A lower bound worked in full for H₃GeOH with Ge–H3 and Ge–H4 at 2.2 Å, (4e, 4o)

The model geometry is Cs, with these bond lengths in Å: Ge–O 1.78; O–H1 0.96; Ge–H2 1.53; Ge–H3, Ge–H4 1.54. Angles: H2–Ge–O 104°, H3–Ge–O 111°, H1–O–Ge 115°. Dihedrals: H3–Ge–O–H1 61°, H2–Ge–O–H1 180°. From there Ge–H3 and Ge–H4 are set to 2.2 Å, the pieces moving rigidly. H is the Coulomb Hamiltonian of 4 electrons in the 4 natural orbitals of a ¹A′ CASSCF/cc-pVDZ solution, with 20 inner orbitals (15 a′, 5 a″) kept full.

Orbitals (Cs labels; main atomic weights):
1 (a′): σ(Ge–H3, Ge–H4); H3/H4 1s 45%, Ge 4p 27%
2 (a″): σ(Ge–H3, Ge–H4); H3/H4 1s 65%, Ge 4p 33%
3 (a′): σ*(Ge–H3, Ge–H4); H3/H4 1s 55%, Ge 4s 23%
4 (a″): σ*(Ge–H3, Ge–H4); Ge 4p 58%, H3/H4 1s 35%

With E_pq = Σ_σ a†_pσ a_qσ, and leaving out the constant energy of the nuclei and inner orbitals, H = Σ h_pq E_pq + ½ Σ (pq|rs)(E_pq E_rs − δ_qr E_ps). The integrals below, rounded to whole millihartrees (mEh), define this finite model, whose lower bounds say nothing about the continuum. Those not related to them by permutation symmetry are zero.
h₁₁ = −1313, h₂₂ = −1228, h₃₃ = −1066, h₄₄ = −918, h₁₃ = −31, h₂₄ = −9
(11|11) = 338, (22|22) = 333, (33|33) = 360, (44|44) = 351, (11|22) = 320, (11|33) = 338, (11|44) = 325, (22|33) = 333, (22|44) = 325, (33|44) = 338
(12|12) = 119, (13|13) = 84, (14|14) = 45, (23|23) = 90, (24|24) = 75, (34|34) = 112
(11|13) = 14, (11|24) = 3, (12|14) = 25, (12|23) = −81, (12|34) = −109, (13|22) = −31, (13|24) = −70, (13|33) = −13, (13|44) = 1, (14|23) = −54, (14|34) = −31, (22|24) = 32, (23|34) = 82, (24|33) = 32, (24|44) = −1

Enclose its lowest singlet energy E by a trial state and a certificate short enough to check.

Energy bounds are rounded outwards (lower ones down, upper ones up), and floors on eigenvalues and the certificate's constant are rounded down. Gaps come from the printed energies.

The determinant Φ with occupations |2200⟩ has E₀ = 2h₁₁ + 2h₂₂ + (11|11) + (22|22) + 4(11|22) − 2(12|12) = −3369. These orthogonal functions have its spin:
E₃₂²Φ/2, with coupling to Φ (23|23) = 90, lies −2h₂₂ + 2h₃₃ − (22|22) + (33|33) − 4(11|22) + 4(11|33) + 2(12|12) − 2(13|13) = 493 above it
E₃₁E₄₂Φ, with squared norm 4 and coupling to Φ 4(13|24) − 2(14|23) = −172
E₄₁²Φ/2, with coupling to Φ (14|14) = 45
E₃₁²Φ/2, with coupling to Φ (13|13) = 84
E₄₂²Φ/2, with coupling to Φ (24|24) = 75
On Φ and these, H − E₀ has the lower triangle [0; 90, 493; −172, 326, 3196; 45, 0, 326, 911; 84, 119, −62, 112, 626; 75, 112, −62, 119, 0, 806]. The coefficients 1, −0.18, 0.07, −0.06, −0.08, −0.05 give E ≤ −3369 − 44.4782/1.0645 ≤ −3410.78. Full CI, which is numerically exact, gives E ≤ −3432.803, so the correlation energy E₀ − E is 63.803 mEh.

On 4 electrons, H is a sum over pairs of K = (h + h′)/3 + v, where h and h′ act on the pair's two electrons and v is their repulsion. A singlet has on average 3 singlet and 3 triplet pairs. Each costs at least K's lowest eigenvalue for its spin (the D condition). The normalized pair 11 has 2×(−1313)/3 + 338 = −537.3, and 12 has (−1313 − 1228)/3 + 320 ± 119. Here are K's blocks, as rounded lower triangles, each with a floor on its eigenvalues that was proved by exact elimination.
Singlet 11, 13, 22, 24, 33, 44: [−537.3; 5.2, −371.0; 119.0, −114.6, −485.7; 35.4, −163.0, 41.0, −315.3; 84.0, −33.0, 90.0, 116.0, −350.7; 45.0, −43.8, 75.0, −5.7, 112.0, −261.0] ≥ −662.9
Singlet 12, 14, 23, 34: [−408.0; 25.0, −373.7; −122.3, −179.0, −341.7; −124.0, −40.3, 111.0, −211.3] ≥ −568.7
Triplet 12, 14, 23, 34: [−646.0; −25.0, −463.7; −39.7, −39.0, −521.7; −16.0, 21.7, 53.0, −435.3] ≥ −664.1
Triplet 13, 24: [−539.0; −55.0, −465.3] ≥ −568.4
So E ≥ −3×662.9 − 3×664.1 = −3981.0, a gap of 859% of the correlation energy.

Holes give the Q condition. The full shell has the Fock elements F₁₁ = −1313 + 338 + 2×320 − 119 + 2×338 − 84 + 2×325 − 45 = 743, F₂₂ = −1228 + 333 + 2×320 − 119 + 2×333 − 90 + 2×325 − 75 = 777, F₃₃ = −1066 + 360 + 2×338 − 84 + 2×333 − 90 + 2×338 − 112 = 1026, F₄₄ = −918 + 351 + 2×325 − 45 + 2×325 − 75 + 2×338 − 112 = 1177, F₁₃ = 22 and F₂₄ = −15, and the energy tr(h + F) = −802. Its 4 holes have −F for h and the same repulsion, and form 3 singlet and 3 triplet pairs.
Singlet 11, 13, 22, 24, 33, 44: [−157.3; 9.4, −167.7; 119.0, −114.6, −185.0; 35.4, −163.0, 52.3, −251.3; 84.0, −28.8, 90.0, 116.0, −324.0; 45.0, −43.8, 75.0, 5.7, 112.0, −433.7] ≥ −528.9
Singlet 12, 14, 23, 34: [−67.7; 33.0, −270.0; −119.3, −179.0, −178.0; −124.0, −37.3, 119.0, −284.3] ≥ −426.9
Triplet 12, 14, 23, 34: [−305.7; −17.0, −360.0; −42.7, −39.0, −358.0; −16.0, 24.7, 45.0, −508.3] ≥ −528.0
Triplet 13, 24: [−335.7; −55.0, −401.3] ≥ −432.6
So E ≥ −802 − 3×528.9 − 3×528.0 = −3972.7, a gap of 846%.

Subtracting squares first does better. Let γ_pq = ⟨E_pq⟩ and Γ_pq,rs = Σ_στ ⟨a†_pσ a†_qτ a_sτ a_rσ⟩ = Γ_qp,sr = Γ_rs,pq in a real state, so that ⟨H⟩ = Σ h_pq γ_pq + ½ Σ (pr|qs) Γ_pq,rs. ‖B‖² is ⟨B†B⟩ summed over any spin components, P†_pq = a†_p↑a†_q↓ + a†_q↑a†_p↓ (one term if p = q), and T†_pq creates a normalized triplet pair.
s₁ = ‖P†₁₂ − 0.66P†₂₃ − 0.23P†₃₄ + 0.2P†₁₄‖² = 3.057 − 1.04γ₁₁ − 1.4356γ₂₂ − 0.4885γ₃₃ − 0.0929γ₄₄ + 1.412γ₁₃ − 0.7036γ₂₄ + Γ₁₂,₁₂ + Γ₁₂,₂₁ + 0.04Γ₁₄,₁₄ + 0.04Γ₁₄,₄₁ + 0.4356Γ₂₃,₂₃ + 0.4356Γ₂₃,₃₂ + 0.0529Γ₃₄,₃₄ + 0.0529Γ₃₄,₄₃ + 0.4Γ₁₂,₁₄ − 1.32Γ₁₂,₂₃ − 1.32Γ₁₂,₃₂ − 0.46Γ₁₂,₃₄ + 0.4Γ₁₂,₄₁ − 0.46Γ₁₂,₄₃ − 0.264Γ₁₄,₂₃ − 0.264Γ₁₄,₃₂ − 0.092Γ₁₄,₃₄ − 0.092Γ₁₄,₄₃ + 0.3036Γ₂₃,₃₄ + 0.3036Γ₂₃,₄₃
s₂ = ‖P†₁₁ + 0.83P†₂₂ + 0.27P†₃₃ + 0.16P†₄₄‖² = 1.7874 − γ₁₁ − 0.6889γ₂₂ − 0.0729γ₃₃ − 0.0256γ₄₄ + 0.5Γ₁₁,₁₁ + 0.34445Γ₂₂,₂₂ + 0.03645Γ₃₃,₃₃ + 0.0128Γ₄₄,₄₄ + 0.83Γ₁₁,₂₂ + 0.27Γ₁₁,₃₃ + 0.16Γ₁₁,₄₄ + 0.2241Γ₂₂,₃₃ + 0.1328Γ₂₂,₄₄ + 0.0432Γ₃₃,₄₄
s₃ = ‖T†₁₃ − 0.43T†₂₄‖² = 3.5547 − 1.5γ₁₁ − 0.27735γ₂₂ − 1.5γ₃₃ − 0.27735γ₄₄ + 0.5Γ₁₃,₁₃ − 0.5Γ₁₃,₃₁ + 0.09245Γ₂₄,₂₄ − 0.09245Γ₂₄,₄₂ − 0.43Γ₁₃,₂₄ + 0.43Γ₁₃,₄₂
s₄ = ‖P†₁₃ − 0.82P†₂₂ − 0.64P†₂₄ − 0.14P†₃₃‖² = 3.5112 − γ₁₁ − 1.082γ₂₂ − 1.0196γ₃₃ − 0.4096γ₄₄ + 0.28γ₁₃ − 1.0496γ₂₄ + Γ₁₃,₁₃ + Γ₁₃,₃₁ + 0.3362Γ₂₂,₂₂ + 0.4096Γ₂₄,₂₄ + 0.4096Γ₂₄,₄₂ + 0.0098Γ₃₃,₃₃ − 1.64Γ₁₃,₂₂ − 1.28Γ₁₃,₂₄ − 0.28Γ₁₃,₃₃ − 1.28Γ₁₃,₄₂ + 1.0496Γ₂₂,₂₄ + 0.1148Γ₂₂,₃₃ + 0.1792Γ₂₄,₃₃
s₅ = ‖E₂₄ − 0.53E₁₃ − 0.22E₃₁ + 0.21E₄₂‖² = 0.0484γ₁₁ + 0.0441γ₂₂ + 0.2809γ₃₃ + γ₄₄ + 0.3293Γ₁₃,₃₁ + 1.0441Γ₂₄,₄₂ + 0.2332Γ₁₁,₃₃ − 0.6626Γ₁₂,₃₄ − 1.1524Γ₁₄,₃₂ + 0.42Γ₂₂,₄₄
s₆ = ‖P†₁₁ − 0.95P†₁₃ + 0.45P†₂₄ + 0.17P†₃₃‖² = 3.2389 − 1.9025γ₁₁ − 0.2025γ₂₂ − 0.9314γ₃₃ − 0.2025γ₄₄ + 2.223γ₁₃ + 0.5Γ₁₁,₁₁ + 0.9025Γ₁₃,₁₃ + 0.9025Γ₁₃,₃₁ + 0.2025Γ₂₄,₂₄ + 0.2025Γ₂₄,₄₂ + 0.01445Γ₃₃,₃₃ − 1.9Γ₁₁,₁₃ + 0.9Γ₁₁,₂₄ + 0.17Γ₁₁,₃₃ − 0.855Γ₁₃,₂₄ − 0.323Γ₁₃,₃₃ − 0.855Γ₁₃,₄₂ + 0.153Γ₂₄,₃₃
s₇ = ‖P†₂₃ + 0.77P†₁₂ − 0.69P†₁₄ − 0.15P†₃₄‖² = 4.183 − 1.069γ₁₁ − 1.5929γ₂₂ − 1.0225γ₃₃ − 0.4986γ₄₄ − 1.747γ₁₃ + 1.3626γ₂₄ + 0.5929Γ₁₂,₁₂ + 0.5929Γ₁₂,₂₁ + 0.4761Γ₁₄,₁₄ + 0.4761Γ₁₄,₄₁ + Γ₂₃,₂₃ + Γ₂₃,₃₂ + 0.0225Γ₃₄,₃₄ + 0.0225Γ₃₄,₄₃ − 1.0626Γ₁₂,₁₄ + 1.54Γ₁₂,₂₃ + 1.54Γ₁₂,₃₂ − 0.231Γ₁₂,₃₄ − 1.0626Γ₁₂,₄₁ − 0.231Γ₁₂,₄₃ − 1.38Γ₁₄,₂₃ − 1.38Γ₁₄,₃₂ + 0.207Γ₁₄,₃₄ + 0.207Γ₁₄,₄₃ − 0.3Γ₂₃,₃₄ − 0.3Γ₂₃,₄₃
s₈ = ‖E₂₃ + 0.29E₄₃ − 0.21E₁₂ + 0.15E₃₂‖² = 0.0666γ₂₂ + 1.0841γ₃₃ + 0.0441Γ₁₂,₂₁ + 1.0225Γ₂₃,₃₂ + 0.0841Γ₃₄,₄₃ − 0.063Γ₁₂,₂₃ − 0.42Γ₁₃,₂₂ − 0.1218Γ₁₃,₂₄ + 0.3Γ₂₂,₃₃ + 0.58Γ₂₃,₃₄ + 0.087Γ₂₄,₃₃
s₉ = ‖E₁₃ + 0.56E₂₄ + 0.07E₃₁ − 0.06E₄₂‖² = 0.0049γ₁₁ + 0.0036γ₂₂ + γ₃₃ + 0.3136γ₄₄ + 1.0049Γ₁₃,₃₁ + 0.3172Γ₂₄,₄₂ + 0.14Γ₁₁,₃₃ − 0.0416Γ₁₂,₃₄ + 1.1116Γ₁₄,₃₂ − 0.0672Γ₂₂,₄₄

In ⟨H⟩ − 119.6s₁ − 133.1s₂ − 53.4s₃ − 75s₄ − 48s₅ − 27s₆ − 10.1s₇ − 34s₈ − s₉, these coefficients change:
constant: −3.057×119.6 − 1.7874×133.1 − 3.5547×53.4 − 3.5112×75 − 3.2389×27 − 4.183×10.1 ≥ −1186.38
γ₁₁: −1313 + 1.04×119.6 + 133.1 + 1.5×53.4 + 75 − 0.0484×48 + 1.9025×27 + 1.069×10.1 − 0.0049×1 ≈ −840.58
γ₂₂: −1228 + 1.4356×119.6 + 0.6889×133.1 + 0.27735×53.4 + 1.082×75 − 0.0441×48 + 0.2025×27 + 1.5929×10.1 − 0.0666×34 − 0.0036×1 ≈ −851.48
γ₃₃: −1066 + 0.4885×119.6 + 0.0729×133.1 + 1.5×53.4 + 1.0196×75 − 0.2809×48 + 0.9314×27 + 1.0225×10.1 − 1.0841×34 − 1 ≈ −857.17
γ₄₄: −918 + 0.0929×119.6 + 0.0256×133.1 + 0.27735×53.4 + 0.4096×75 − 48 + 0.2025×27 + 0.4986×10.1 − 0.3136×1 ≈ −895.76
γ₁₃: −62 − 1.412×119.6 − 0.28×75 − 2.223×27 + 1.747×10.1 ≈ −294.25
γ₂₄: −18 + 0.7036×119.6 + 1.0496×75 − 1.3626×10.1 ≈ 131.11
Γ₁₁,₁₁: 169 − 0.5×133.1 − 0.5×27 = 88.95
Γ₁₂,₁₂: 320 − 119.6 − 0.5929×10.1 ≈ 194.41
Γ₁₂,₂₁: 119 − 119.6 − 0.5929×10.1 − 0.0441×34 ≈ −8.09
Γ₁₃,₁₃: 338 − 0.5×53.4 − 75 − 0.9025×27 ≈ 211.93
Γ₁₃,₃₁: 84 + 0.5×53.4 − 75 − 0.3293×48 − 0.9025×27 − 1.0049×1 ≈ −5.48
Γ₁₄,₁₄: 325 − 0.04×119.6 − 0.4761×10.1 ≈ 315.41
Γ₁₄,₄₁: 45 − 0.04×119.6 − 0.4761×10.1 ≈ 35.41
Γ₂₂,₂₂: 166.5 − 0.34445×133.1 − 0.3362×75 ≈ 95.44
Γ₂₃,₂₃: 333 − 0.4356×119.6 − 10.1 ≈ 270.8
Γ₂₃,₃₂: 90 − 0.4356×119.6 − 10.1 − 1.0225×34 ≈ −6.96
Γ₂₄,₂₄: 325 − 0.09245×53.4 − 0.4096×75 − 0.2025×27 ≈ 283.88
Γ₂₄,₄₂: 75 + 0.09245×53.4 − 0.4096×75 − 1.0441×48 − 0.2025×27 − 0.3172×1 ≈ −6.68
Γ₃₃,₃₃: 180 − 0.03645×133.1 − 0.0098×75 − 0.01445×27 ≈ 174.02
Γ₃₄,₃₄: 338 − 0.0529×119.6 − 0.0225×10.1 ≈ 331.45
Γ₃₄,₄₃: 112 − 0.0529×119.6 − 0.0225×10.1 − 0.0841×34 ≈ 102.59
Γ₄₄,₄₄: 175.5 − 0.0128×133.1 ≈ 173.8
Γ₁₁,₁₃: 28 + 1.9×27 = 79.3
Γ₁₁,₂₂: 119 − 0.83×133.1 ≈ 8.53
Γ₁₁,₂₄: 50 − 0.9×27 = 25.7
Γ₁₁,₃₃: 84 − 0.27×133.1 − 0.2332×48 − 0.17×27 − 0.14×1 ≈ 32.14
Γ₁₁,₄₄: 45 − 0.16×133.1 ≈ 23.7
Γ₁₂,₁₄: 6 − 0.4×119.6 + 1.0626×10.1 ≈ −31.11
Γ₁₂,₂₃: −162 + 1.32×119.6 − 1.54×10.1 + 0.063×34 = −17.54
Γ₁₂,₃₂: −62 + 1.32×119.6 − 1.54×10.1 ≈ 80.32
Γ₁₂,₃₄: −140 + 0.46×119.6 + 0.6626×48 + 0.231×10.1 + 0.0416×1 ≈ −50.8
Γ₁₂,₄₁: 50 − 0.4×119.6 + 1.0626×10.1 ≈ 12.89
Γ₁₂,₄₃: −108 + 0.46×119.6 + 0.231×10.1 ≈ −50.65
Γ₁₃,₂₂: −162 + 1.64×75 + 0.42×34 = −24.72
Γ₁₃,₂₄: −218 + 0.43×53.4 + 1.28×75 + 0.855×27 + 0.1218×34 ≈ −71.81
Γ₁₃,₃₃: −26 + 0.28×75 + 0.323×27 ≈ 3.72
Γ₁₃,₄₂: −108 − 0.43×53.4 + 1.28×75 + 0.855×27 ≈ −11.88
Γ₁₄,₂₃: −218 + 0.264×119.6 + 1.38×10.1 ≈ −172.49
Γ₁₄,₃₂: −140 + 0.264×119.6 + 1.1524×48 + 1.38×10.1 − 1.1116×1 ≈ −40.28
Γ₁₄,₃₄: 2 + 0.092×119.6 − 0.207×10.1 ≈ 10.91
Γ₁₄,₄₃: −62 + 0.092×119.6 − 0.207×10.1 ≈ −53.09
Γ₂₂,₂₄: 64 − 1.0496×75 = −14.72
Γ₂₂,₃₃: 90 − 0.2241×133.1 − 0.1148×75 − 0.3×34 ≈ 41.36
Γ₂₂,₄₄: 75 − 0.1328×133.1 − 0.42×48 + 0.0672×1 ≈ 37.23
Γ₂₃,₃₄: 164 − 0.3036×119.6 + 0.3×10.1 − 0.58×34 ≈ 111
Γ₂₃,₄₃: 64 − 0.3036×119.6 + 0.3×10.1 ≈ 30.72
Γ₂₄,₃₃: 164 − 0.1792×75 − 0.153×27 − 0.087×34 ≈ 143.47
Γ₃₃,₄₄: 112 − 0.0432×133.1 ≈ 106.25
Sharing each, unrounded, among its equal moments gives new integrals, and a new K.
Singlet 11, 13, 22, 24, 33, 44: [−382.49; −13.28, −359.46; 8.53, −17.48, −376.77; 18.17, −41.84, 20.49, −305.22; 32.14, −66.72, 41.36, 101.45, −223.40; 23.70, −43.84, 37.23, 29.49, 106.25, −249.58] ≥ −388.93
Singlet 12, 14, 23, 34: [−377.70; 12.74, −227.97; −17.65, −106.39, −305.71; −50.73, −70.13, 92.71, −150.28] ≥ −388.82
Triplet 12, 14, 23, 34: [−361.52; −0.15, −298.78; 0.11, −66.10, −291.78; −0.08, −17.04, 18.29, −355.45] ≥ −361.54
Triplet 13, 24: [−348.51; −29.97, −291.85] ≥ −361.43
So E ≥ −1186.38 − 3×388.93 − 3×361.54 = −3437.79, a gap of 7.8%, and with the short trial state −3437.79 ≤ E ≤ −3410.78.

What each square buys, with the weights optimized afresh each time:
square | E ≥ with those up to it | E ≥ with all but it
s₁ | −3688 | −3700
s₂ | −3559.0 | −3641
s₃ | −3517.7 | −3485.6
s₄ | −3476.0 | −3499.3
s₅ | −3465.9 | −3463.4
s₆ | −3454.2 | −3464.5
s₇ | −3446.7 | −3450.9
s₈ | −3437.9 | −3446.7
s₉ | −3437.2 | −3437.9

A semidefinite program over all squares of aa, a†a† and a†a (DQG) certifies −3433.167 (a gap of 0.57%, in 0.02 s). Adding T1 and T2′, the sums of two squares of cubic operators whose three-electron terms cancel, gives −3432.804 (exact but for rounding).